Tsirelson's bound for a Bell operator with 5 + 4 observables

Hermitian operators Aᵢ on one system and Bⱼ on another all square to 1. Let E₀ be the least mean of H over all such operators and all states. Does the bound for numbers ±1 still hold?
  (a) H = A₁(2B₁ + 2B₂ + B₃) + A₂(2B₁ + B₂ + 2B₄) + A₃(2B₁ − 2B₂ + 2B₄) + A₄(B₁ + 2B₂ − 2B₄) + A₅(B₁ − B₃)
  (b) H = A₁(B₁ + 2B₂ + B₃) + A₂(B₁ + 2B₂ − B₄) + A₃(B₁ − 2B₂ − B₄) + A₄(B₁ + B₂ − B₄) + A₅(B₁ − B₃)
  (c) H = A₁(B₁ + 3B₂ + 2B₃) + A₂(2B₁ − B₂ − 2B₄) + A₃(2B₁ + B₂ − 3B₄) + A₄(B₁ − 2B₂ − 2B₄) + A₅(2B₁ + B₃)

Bounds are rounded outwards (lower ones down, upper ones up). Percentages come from the rounded numbers as printed.

(a) Write H = Σ AᵢCᵢ. With numbers ±1, the best A's give −Σ|Cᵢ|, and B₁ = 1 loses nothing. The signs of the B's give Σ|Cᵢ| = 13 for ++++, 13 for +++−, 13 for ++−+, 13 for ++−−, 13 for +−++, 5 for +−+−, 15 for +−−+, 7 for +−−−. So classically H ≥ −15.

For operators, with braces for anticommutators,
  C₁² = 9 + 4{B₁, B₂} + 2{B₁, B₃} + 2{B₂, B₃}
  C₂² = 9 + 2{B₁, B₂} + 4{B₁, B₄} + 2{B₂, B₄}
  C₃² = 12 − 4{B₁, B₂} + 4{B₁, B₄} − 4{B₂, B₄}
  C₄² = 9 + 2{B₁, B₂} − 2{B₁, B₄} − 4{B₂, B₄}
  C₅² = 2 − {B₁, B₃}
Weights are chosen roughly in proportion to 1/√⟨Cᵢ²⟩ at a numerical minimum of ⟨H⟩. The anticommutators cancel or fit into squares: W = C₁² + C₂² + C₃² + C₄² + 2C₅² = 43 + 4{B₁, B₂} + 6{B₁, B₄} + 2{B₂, B₃} − 6{B₂, B₄} = 64 − [2(−B₂ + B₃)² + (2B₁ − 2B₂ − 3B₄)²] ≤ 64. As ⟨AᵢCᵢ⟩² ≤ ⟨Cᵢ²⟩, Cauchy–Schwarz gives ⟨H⟩² ≤ (1 + 1 + 1 + 1 + 1/2)·64 = 288, and E₀ ≥ −12√2 ≥ −16.9706.

In a singlet, spin components along unit vectors a and b have the mean product −a·b, so an Aᵢ along Cᵢ gives minus its length. With Pauli matrices Z and X, take B₁ = Z, B₂ = X, B₃ = X, B₄ = (3/5)Z − (4/5)X. Then
  C₁ = 2Z + 3X, of length √13
  C₂ = (16/5)Z − (3/5)X, of length √265/5
  C₃ = (16/5)Z − (18/5)X, of length 2√145/5
  C₄ = −(1/5)Z + (18/5)X, of length √13
  C₅ = Z − X, of length √2
and ⟨H⟩ ≤ −16.6977, which breaks the classical bound.

Hence −16.9706 ≤ E₀ ≤ −16.6977, a gap of 16% of the trial state's violation of the classical bound (16.6977 − 15 = 1.6977).

(b) The signs of the B's give Σ|Cᵢ| = 9 for ++++, 11 for +++−, 9 for ++−+, 11 for ++−−, 5 for +−++, 5 for +−+−, 9 for +−−+, 9 for +−−−. So classically H ≥ −11.

For operators,
  C₁² = 6 + 2{B₁, B₂} + {B₁, B₃} + 2{B₂, B₃}
  C₂² = 6 + 2{B₁, B₂} − {B₁, B₄} − 2{B₂, B₄}
  C₃² = 6 − 2{B₁, B₂} − {B₁, B₄} + 2{B₂, B₄}
  C₄² = 3 + {B₁, B₂} − {B₁, B₄} − {B₂, B₄}
  C₅² = 2 − {B₁, B₃}
Then W = 2C₁² + 2C₂² + 3C₃² + 2C₄² + 4C₅² = 56 + 4{B₁, B₂} − 2{B₁, B₃} − 7{B₁, B₄} + 4{B₂, B₃} = 82 − [7(B₁ + B₄)² + 2(B₁ − 2B₂ + B₃)²] ≤ 82. So ⟨H⟩² ≤ (1/2 + 1/2 + 1/3 + 1/2 + 1/4)·82 = 1025/6, and E₀ ≥ −13.0704.

Take B₁ = Z, B₂ = (3/5)Z + (4/5)X, B₃ = X, B₄ = −Z. Then
  C₁ = (11/5)Z + (13/5)X, of length √290/5
  C₂ = (16/5)Z + (8/5)X, of length 8√5/5
  C₃ = (4/5)Z − (8/5)X, of length 4√5/5
  C₄ = (13/5)Z + (4/5)X, of length √185/5
  C₅ = Z − X, of length √2
and ⟨H⟩ ≤ −12.9069, which breaks the classical bound.

Hence −13.0704 ≤ E₀ ≤ −12.9069, a gap of 8.6% of the trial state's violation of the classical bound (12.9069 − 11 = 1.9069).

(c) The signs of the B's give Σ|Cᵢ| = 13 for ++++, 19 for +++−, 7 for ++−+, 13 for ++−−, 7 for +−++, 17 for +−+−, 9 for +−−+, 19 for +−−−. So classically H ≥ −19.

For operators,
  C₁² = 14 + 3{B₁, B₂} + 2{B₁, B₃} + 6{B₂, B₃}
  C₂² = 9 − 2{B₁, B₂} − 4{B₁, B₄} + 2{B₂, B₄}
  C₃² = 14 + 2{B₁, B₂} − 6{B₁, B₄} − 3{B₂, B₄}
  C₄² = 9 − 2{B₁, B₂} − 2{B₁, B₄} + 4{B₂, B₄}
  C₅² = 5 + 2{B₁, B₃}
Then W = 3C₁² + 4C₂² + 3C₃² + 4C₄² + 6C₅² = 186 − {B₁, B₂} + 18{B₁, B₃} − 42{B₁, B₄} + 18{B₂, B₃} + 15{B₂, B₄} = 327 − [(3/16)(14B₁ − 5B₂ + 16B₄)² + (1/23)(−18B₁ − 18B₂ + 23B₃)² + (1/5520)(30B₁ + 7B₂)² + (13/60)B₂²] ≤ 327. So ⟨H⟩² ≤ (1/3 + 1/4 + 1/3 + 1/4 + 1/6)·327 = 436, and E₀ ≥ −2√109 ≥ −20.8807.

Take B₁ = Z, B₂ = X, B₃ = (3/5)Z + (4/5)X, B₄ = −(12/13)Z + (5/13)X. Then
  C₁ = (11/5)Z + (23/5)X, of length √26
  C₂ = (50/13)Z − (23/13)X, of length √3029/13
  C₃ = (62/13)Z − (2/13)X, of length 2√962/13
  C₄ = (37/13)Z − (36/13)X, of length √2665/13
  C₅ = (13/5)Z + (4/5)X, of length √185/5
and ⟨H⟩ ≤ −20.7956, which breaks the classical bound.

Hence −20.8807 ≤ E₀ ≤ −20.7956, a gap of 4.7% of the trial state's violation of the classical bound (20.7956 − 19 = 1.7956).